Covering a molecule with small reduced density matrices: 8 electrons in 7 orbitals of the anion C[CH-][SiH3] with its C1–H6 bond stretched to 1.55 Å

The anion C₂H₇Si⁻ (SMILES C[CH-][SiH3], with its heavy atoms numbered from the left), with its C1–H6 bond stretched from 1.09 to 1.55 Å. Bond lengths in Å: C1–C2 1.52; C1–H4 1.11. We keep 8 electrons in 7 localized RHF/cc-pVDZ orbitals, and freeze the other 26. Filled in the mean field: 1 = σ(C1–C2), 2 = σ(C1–H4), 3 = sp(C2), 4 = σ(C1–H6). Empty: 5 = σ*(C1–H6), 6 = σ*(C1–H4), 7 = σ*(C1–C2).

H = Σ h_pq E_pq + ½ Σ (pq|rs)(E_pq E_rs − δ_qr E_ps), where E_pq = a_p†a_q + b_p†b_q, and a and b annihilate up and down electrons. Our bounds are for this finite model, defined by these rounded integrals, with h_pq = h_qp, (pq|rs) = (qp|rs) = (rs|pq) and all others zero. Repulsion integrals under 15 were replaced by their mean field. All energies are in millihartree.
h11 = −3473, h22 = −3114, h33 = −2305, h44 = −2659, h55 = −2456, h66 = −2308, h77 = −2515, h12 = −143, h13 = −44, h14 = −90, h15 = −50, h16 = −56, h17 = −156, h23 = 98, h24 = −93, h25 = −54, h26 = −383, h27 = −93, h34 = −18, h35 = −7, h36 = 34, h37 = 87, h45 = −439, h46 = −56, h47 = −81, h56 = 25, h57 = 26, h67 = 9
(11|11) = 694, (11|22) = 395, (11|33) = 405, (11|44) = 347, (11|55) = 411, (11|66) = 418, (11|77) = 630, (22|22) = 691, (22|33) = 230, (22|44) = 347, (22|55) = 403, (22|66) = 625, (22|77) = 390, (33|33) = 503, (33|44) = 224, (33|55) = 244, (33|66) = 243, (33|77) = 429, (44|44) = 538, (44|55) = 517, (44|66) = 352, (44|77) = 337, (55|55) = 555, (55|66) = 415, (55|77) = 402, (66|66) = 619, (66|77) = 412, (77|77) = 630
(13|13) = 25, (15|15) = 22, (16|16) = 19, (17|17) = 148, (25|25) = 23, (26|26) = 151, (27|27) = 17, (37|37) = 25, (45|45) = 150, (56|56) = 23, (57|57) = 22, (67|67) = 21
(11|12) = 15, (11|23) = −22, (11|26) = 94, (11|27) = 28, (11|37) = −26, (11|45) = 108, (11|47) = 24, (11|56) = −28, (22|12) = 20, (22|13) = −18, (22|16) = 28, (22|17) = 90, (22|36) = −33, (22|37) = −17, (22|45) = 105, (22|46) = 28, (22|57) = −25, (33|13) = 22, (33|17) = −87, (33|26) = 30, (33|27) = 18, (33|35) = −23, (33|36) = 33, (33|45) = 35, (33|47) = 17, (44|14) = 23, (44|15) = 25, (44|17) = 65, (44|24) = 24, (44|25) = 27, (44|26) = 67, (44|35) = 15, (44|45) = −24, (44|67) = −18, (55|14) = 18, (55|15) = 18, (55|17) = 91, (55|24) = 18, (55|25) = 20, (55|26) = 96, (55|35) = 17, (55|36) = −15, (55|37) = −16, (55|45) = 23, (55|67) = −18, (66|16) = 18, (66|17) = 97, (66|36) = −32, (66|37) = −18, (66|45) = 112, (66|46) = 21, (66|57) = −19, (77|17) = −17, (77|23) = −17, (77|26) = 95, (77|27) = 22, (77|37) = −19, (77|45) = 105, (77|47) = 20, (77|56) = −23
(13|37) = −18, (14|15) = 16, (15|57) = 20, (16|67) = 18, (17|26) = 39, (17|36) = −22, (17|45) = 41, (24|25) = 17, (25|56) = 19, (26|45) = 42, (27|67) = 15, (46|56) = 15

We want to raise a lower bound on the energy E of the lowest singlet by treating small clusters of orbitals exactly. Which clusters should they be, and how much does it matter that they agree where they overlap? The variational 2-RDM (two-electron reduced density matrix) lower bound, or bootstrap, is a semidefinite program. Its unknowns are the one- and two-body moments (expectation values), and it minimizes ⟨H⟩ under conditions that the true state meets. The moments that it finds, the minimizer, need not be those of any state. They can be taken real, and averaged over spin rotations. We start with the sum rules ⟨N⟩ = 8, ⟨E_pq N⟩ = 8⟨E_pq⟩ and ⟨S²⟩ = 0, and with ⟨O†O⟩ ≥ 0 for every O that removes two electrons (the P condition), adds two (Q) or moves one (G). At each step we try several further conditions, and keep the cheapest that gains at least half as much as the best.

For orbital 1, say, α1 = a1†a1, β1 = b1†b1, α1′ = 1 − α1, n1 = E11, m1 = 2 − n1, S1 is its spin, and z1 and s1 project on zero and single occupation. A configuration lists the number of electrons in each orbital. The upper bound comes from a trial state, here the lowest singlet eigenvector, at −12993.566. Its main configurations, with their weights rounded down, are 2222000 95.5%, 2220200 2.4%, 2022020 0.73%, 0222002 0.56%, 2121110 0.14%, 1221101 0.12%. Numbers are computed in floating point unless they are called proved. Proved bounds are rounded outwards. Unproved energies and gains can be off by 1 in their last digit, as we round them so that they add up. Working uses the printed numbers, an expectation value given without working uses the unrounded moments, and a 0 may be a small number rounded.

Step 1. P, Q and G give −12996.756, which leaves a gap of 3.190. We show a few of the moments, rounded, in units of 10⁻⁴. We mostly pick ones that differ a lot from the trial state's, or that a test below depends on.
moment | meaning | trial state | minimizer
z2 | σ(C1–H4) empty | 79 | 92
m2n5 | holes in σ(C1–H4) times electrons in σ*(C1–H6) | 35 | 137
m2n6 | holes in σ(C1–H4) times electrons in σ*(C1–H4) | 335 | 374
n5n6 | electrons in σ*(C1–H6) times electrons in σ*(C1–H4) | 26 | 143
n5n7 | electrons in σ*(C1–H6) times electrons in σ*(C1–C2) | 23 | 138
S2·S5 | spin correlation of σ(C1–H4) and σ*(C1–H6) | 0 | −8
E52² | a pair from σ(C1–H4) to σ*(C1–H6) | −248 | −626
Against the trial state, the minimizer changes the terms of H that move no electrons by +5.31. Among the others, it saves most on moving a pair from σ(C1–H4) to σ*(C1–H6) (−0.87), then two electrons from σ(C1–C2) and sp(C2) to σ*(C1–H4) and σ*(C1–C2) (−0.86), then two electrons from σ(C1–H4) and σ(C1–H6) to σ*(C1–H6) and σ*(C1–H4) (−0.83).
With K = n5 + n6 + n7 electrons excited, ⟨K(K − 1)⟩/⟨K⟩ would be 1 for double excitations alone. It is 1.05 in the trial state and 1.68 in the minimizer, whose excitations come in larger bunches.

Erdahl's T1 condition is ⟨O†O + OO†⟩ ≥ 0 for any sum O of products of three annihilators. The three-body terms cancel. T2 is like T1, but for products of a creator followed by two annihilators. The negative eigenvalues of the whole T1 matrix, over spin orbitals, add up to −950 in those units, with most weight on products of the orbitals 157 (7%), 246 (6%), 126 (6%) and 256 (5%). Those of T2 add up to −5153, led by 5†45 (3%), 4†17 (3%), 5†26 (3%) and 6†45 (2%).

To find the numbered tests, we scan thousands of simple inequalities at the minimizer, and pick a few that it breaks, favouring short ones with a large estimated gain.

(1) This tests the amplitude for moving a pair from σ(C1–H6) to σ*(C1–H6) with the T1 operators u = a2a6b6, v = a2a5b5 and w = a2a4b4, writing (u,v) for ⟨u†v + vu†⟩.
(u,u) = ⟨α2α6β6 + α2′α6′β6′⟩ = ⟨α2′ − α2′α6 − α2′β6 + α6β6⟩ = 100 − 98 − 89 + 86 = −1, which is already impossible
(v,v) = ⟨α2α5β5 + α2′α5′β5′⟩ = ⟨α2′ − α2′α5 − α2′β5 + α5β5⟩ = 100 − 37 − 32 + 281 = 312
(w,w) = ⟨α2α4β4 + α2′α4′β4′⟩ = ⟨1 − α2′ − α4′ − β4′ + α2′α4′ + α2′β4′ + α4′β4′⟩ = 10000 − 100 − 283 − 283 + 27 + 23 + 262 = 9646
(u,v) = ⟨a6†b6†b5a5⟩ = 22
(u,w) = ⟨a6†b6†b4a4⟩ = 75
(v,w) = ⟨a5†b5†b4a4⟩ = −1584
For O = 13u − 6v − w, (O,O) = 169(−1) + 36(312) + 9646 − 156(22) − 26(75) + 12(−1584) = −3681, which is impossible. The trial state gives 1723.

(2) W = 2 S2·S6 + S2·S5 vanishes unless σ(C1–H4) has an unpaired electron. If only orbital 6 has one too, W ≥ −3/2, and if only 5 has, W ≥ −¾. If both have, W is ¾ in the quartet and −¾ ± ½√3 in the doublets. So, rounding down, W ≥ −(13/8) s2.
⟨(13/8) s2 + 2 S2·S6 + S2·S5⟩ = (13/8)(16) + 2(−14) + (−8) = −10, which is impossible. The trial state gives 8.8.

We can ask that a few orbitals have a positive reduced density matrix, with only the electron numbers and spins that the other orbitals can complete. Its higher moments are new unknowns, shared with any other condition on those orbitals.
A condition's cost is its number of Lagrange multipliers: one for an equation or inequality, and r(r + 1)/2 for each spin block with r rows, which makes 3724 for P, Q and G. Its least eigenvalue is that of its matrix at the current minimizer, in the moments' units, with a row for each distinct product of operators. Its gain is the rise in the bound when we add it and solve again. A density matrix has a row for each allowed state. Higher moments are chosen to make the least eigenvalue as large as possible, even where kept conditions share them.
We rank the small sets of orbitals by an estimate of their gain, and try the leading ones and a few others. Once we have kept two sets of four orbitals, we rank only sets of three, and try a set of four only if a test points to it or it was a runner-up in the last step.
condition | cost | least eigenvalue | gain
density matrix of {1,2,6} | 105 | −1.1 | 0.323
density matrix of {1,2,7} | 105 | −0.97 | 0.234
density matrix of {1,4,7} | 105 | −1.5 | 0.240
density matrix of {2,4,7} | 105 | −0.61 | 0.011
density matrix of {2,5,6} | 105 | −1.3 | 0.298
density matrix of {1,2,5,6} | 902 | −0.59 | 0.778
density matrix of {1,2,6,7} | 902 | −0.55 | 0.764
density matrix of {2,4,5,6} | 902 | −0.87 | 0.700
We keep the density matrix of {1,2,5,6}, and the gap falls to 2.412.

T2′ extends T2 by letting each of its two squares add its own single annihilators, on any of the same orbitals, to O. Braces limit O to some orbitals. Doublet or quartet limits O to that spin. An independent density matrix keeps its higher moments to itself, which matters only if it has two or more orbitals in common with another. Three-positivity is ⟨O†O⟩ ≥ 0 for every O with terms of degree one and three, with the three-body moments as new unknowns.
How much of that density matrix was needed? Each of these follows from it, and is tried in its place.
condition | cost | least eigenvalue | gain | part of its gain
T1 on {1,2,5,6} | 220 | −12 | 0.278 | 36%
quartet T2 on {1,2,5,6} | 300 | −12 | 0.222 | 29%
density matrices of {1,2,5}, {1,2,6}, {1,5,6} and {2,5,6} | 420 | −1.4 | 0.556 | 71%
independent density matrices of {1,2,5}, {1,2,6}, {1,5,6} and {2,5,6} | 420 | – | 0.504 | 65%
T2′ on {1,2,5,6} | 2928 | −24 | 0.539 | 69%
T1 on {1,2,5,6} plus T2′ on {1,2,5,6} | 3148 | – | 0.550 | 71%
three-positivity on {1,2,5,6} | 5732 | −17 | 0.705 | 91%

Step 2. The unit is now 10⁻⁵.
moment | meaning | trial state | minimizer
m1n5 | holes in σ(C1–C2) times electrons in σ*(C1–H6) | 299 | 1257
m1n7 | holes in σ(C1–C2) times electrons in σ*(C1–C2) | 2640 | 3021
m2n7 | holes in σ(C1–H4) times electrons in σ*(C1–C2) | 146 | 638
n5n7 | electrons in σ*(C1–H6) times electrons in σ*(C1–C2) | 228 | 1244
E51² | a pair from σ(C1–C2) to σ*(C1–H6) | −2339 | −6153
⟨K(K − 1)⟩/⟨K⟩ is 1.47, against 1.05 in the trial state.

(3) X = α1′ + α2′ − α7 takes integer values, so X(X − 1) ≥ 0.
⟨½X(X − 1)⟩ = ⟨α7 + α1′α2′ − α1′α7 − α2′α7⟩ = 868 + 77 − 824 − 153 = −32, which is impossible. The trial state gives 34.

condition | cost | least eigenvalue | gain if independent | gain
density matrix of {1,2,7} | 105 | −4.4 | 0.074 | 0.078
density matrix of {1,3,7} | 105 | −3.0 | – | 0.088
density matrix of {1,4,7} | 105 | −14 | – | 0.272
density matrix of {1,5,7} | 105 | −9.8 | 0.258 | 0.265
density matrix of {3,4,7} | 105 | 0.24 | – | 0.000
density matrix of {1,2,6,7} | 902 | −3.9 | 0.237 | 0.255
density matrix of {1,3,4,7} | 902 | −5.1 | – | 0.541
density matrix of {1,4,5,7} | 902 | −7.9 | 0.476 | 0.482
We keep the density matrix of {1,4,7}, and the gap falls to 2.140.

Step 3.
moment | meaning | trial state | minimizer
m1n7 | holes in σ(C1–C2) times electrons in σ*(C1–C2) | 2640 | 2906
m3n7 | holes in sp(C2) times electrons in σ*(C1–C2) | 191 | 518
n5n7 | electrons in σ*(C1–H6) times electrons in σ*(C1–C2) | 228 | 896
n6n7 | electrons in σ*(C1–H4) times electrons in σ*(C1–C2) | 180 | 914
E54² | a pair from σ(C1–H6) to σ*(C1–H6) | −31220 | −31751
⟨K(K − 1)⟩/⟨K⟩ is 1.39, against 1.05 in the trial state.

The negative eigenvalues of T1 add up to −6141, led by 127 (9%), 456 (7%), 126 (6%) and 356 (6%). Those of T2 add up to −28677, led by 6†17 (3%), 5†17 (3%), 2†36 (2%) and 7†26 (2%).

(4) X = α1′ + α3′ − α7 takes integer values, so X(X − 1) ≥ 0.
⟨½X(X − 1)⟩ = ⟨α7 + α1′α3′ − α1′α7 − α3′α7⟩ = 848 + 76 − 803 − 138 = −17, which is impossible. The trial state gives 9.

condition | cost | least eigenvalue | gain if independent | gain
density matrix of {1,2,7} | 105 | −5.0 | 0.070 | 0.102
density matrix of {1,3,7} | 105 | −2.2 | 0.055 | 0.108
density matrix of {1,5,7} | 105 | −5.9 | 0.055 | 0.074
density matrix of {1,6,7} | 105 | −8.1 | 0.091 | 0.105
density matrix of {3,4,5} | 105 | −0.64 | – | 0.006
density matrix of {1,2,3,7} | 902 | −3.4 | 0.368 | 0.392
density matrix of {1,2,6,7} | 902 | −4.6 | 0.253 | 0.278
density matrix of {1,3,4,7} | 902 | −1.7 | 0.269 | 0.269
We keep the density matrix of {1,2,3,7}, and the gap falls to 1.748.

Step 4. The unit is now 10⁻⁴.
moment | meaning | trial state | minimizer
m1n5 | holes in σ(C1–C2) times electrons in σ*(C1–H6) | 30 | 81
m4n7 | holes in σ(C1–H6) times electrons in σ*(C1–C2) | 23 | 82
n5n7 | electrons in σ*(C1–H6) times electrons in σ*(C1–C2) | 23 | 84
E54² | a pair from σ(C1–H6) to σ*(C1–H6) | −3122 | −3181
E71E63 | electrons from σ(C1–C2) to σ*(C1–C2) and from sp(C2) to σ*(C1–H4) | 494 | 623
Against the trial state, the minimizer changes the terms of H that move no electrons by +4.23. Among the others, it saves most on moving a pair from σ(C1–H6) to σ*(C1–H6) (−0.89), then two electrons from σ(C1–C2) and sp(C2) to σ*(C1–H4) and σ*(C1–C2) (−0.57), then two electrons from σ(C1–H4) and σ(C1–H6) to σ*(C1–H6) and σ*(C1–H4) (−0.48).
⟨K(K − 1)⟩/⟨K⟩ is 1.31, against 1.05 in the trial state.

condition | cost | least eigenvalue | gain if independent | gain
density matrix of {1,4,5} | 105 | −0.68 | 0.039 | 0.059
density matrix of {1,5,7} | 105 | −0.51 | 0.034 | 0.051
density matrix of {2,4,6} | 105 | −0.40 | 0.027 | 0.050
density matrix of {4,6,7} | 105 | 0.30 | 0.000 | 0.000
density matrix of {1,2,6,7} | 902 | −0.22 | 0.092 | 0.148
density matrix of {1,3,4,7} | 902 | −0.11 | 0.114 | 0.142
We keep the density matrix of {1,2,6,7}, and the gap falls to 1.600.

Step 5. The unit is now 10⁻⁵.
moment | meaning | trial state | minimizer
m1n5 | holes in σ(C1–C2) times electrons in σ*(C1–H6) | 299 | 809
m4n7 | holes in σ(C1–H6) times electrons in σ*(C1–C2) | 230 | 788
n5n7 | electrons in σ*(C1–H6) times electrons in σ*(C1–C2) | 228 | 876
E54² | a pair from σ(C1–H6) to σ*(C1–H6) | −31220 | −31854
E65n7 | an electron from σ*(C1–H6) to σ*(C1–H4), times electrons in σ*(C1–C2) | 3 | 215
⟨K(K − 1)⟩/⟨K⟩ is 1.29, against 1.05 in the trial state.

The negative eigenvalues of T1 add up to −3764, led by 157 (9%), 147 (8%), 256 (7%) and 145 (6%). Those of T2 add up to −17786, led by 5†17 (4%), 5†45 (4%), 4†45 (3%) and 4†26 (2%).

(5) This tests the amplitude for moving an electron from σ*(C1–H6) to σ*(C1–H4) with the T1 operators u = a1b5a7, v = a1b6a7 and w = a1a7b7.
(u,u) = ⟨α1β5α7 + α1′β5′α7′⟩ = ⟨α1′ − α1′β5 − α1′α7 + β5α7⟩ = 812 − 206 − 776 + 220 = 50
(v,v) = ⟨α1β6α7 + α1′β6′α7′⟩ = ⟨α1′ − α1′β6 − α1′α7 + β6α7⟩ = 812 − 86 − 776 + 82 = 32
(w,w) = ⟨α1α7β7 + α1′α7′β7′⟩ = ⟨α1′ − α1′α7 − α1′β7 + α7β7⟩ = 812 − 776 − 623 + 673 = 86
(u,v) = ⟨−b6†b5α1′ + b6†b5α7⟩ = −(−19) + 60 = 79
(u,w) = ⟨b7†b5α1′ − b7†b5α7⟩ = 55 − 3 = 52
(v,w) = ⟨b7†b6α1′ − b7†b6α7⟩ = 3 − 2 = 1
For O = 2u − 2v − w, (O,O) = 4(50) + 4(32) + 86 − 8(79) − 4(52) + 4(1) = −422, which is impossible. The trial state gives 202.

condition | cost | least eigenvalue | gain if independent | gain
density matrix of {1,4,5} | 105 | −7.0 | 0.043 | 0.058
density matrix of {1,5,7} | 105 | −6.1 | 0.049 | 0.058
density matrix of {2,4,6} | 105 | −4.3 | 0.030 | 0.057
density matrix of {4,6,7} | 105 | 3.5 | 0.000 | 0.000
density matrix of {1,3,4,7} | 902 | −1.0 | 0.122 | 0.154
density matrix of {1,5,6,7} | 902 | −2.4 | 0.127 | 0.224
We keep the density matrix of {1,5,6,7}, and the gap falls to 1.376.

These five additions cost 3713. Leaving out each addition in turn would lose 0.375, 0.061, 0.260, 0.114 and 0.224. For comparison, P, Q and G would leave 1.754 with the density matrices of all triples at a cost of 3675, or 1.002 with all of T1 at a cost of 6958, or 0.070 with all of T2′ at a cost of 74781.

For the conditions that we kept, the Lagrange multipliers write H as a constant plus terms with nonnegative expectation values (a sum-of-squares certificate, too long to print). Rounding them and the trial state, checking in exact arithmetic and rounding the result outwards proves −12994.943 ≤ E ≤ −12993.566.
Evaluating the certificate in the trial state shows where the remaining gap is, rounded so as to add up: 0.051 in P, 0.205 in Q, 0.783 in G, 0.102 in the density matrix of {1,2,5,6}, 0.045 in the density matrix of {1,4,7}, 0.043 in the density matrix of {1,2,3,7}, 0.072 in the density matrix of {1,2,6,7} and 0.075 in the density matrix of {1,5,6,7}.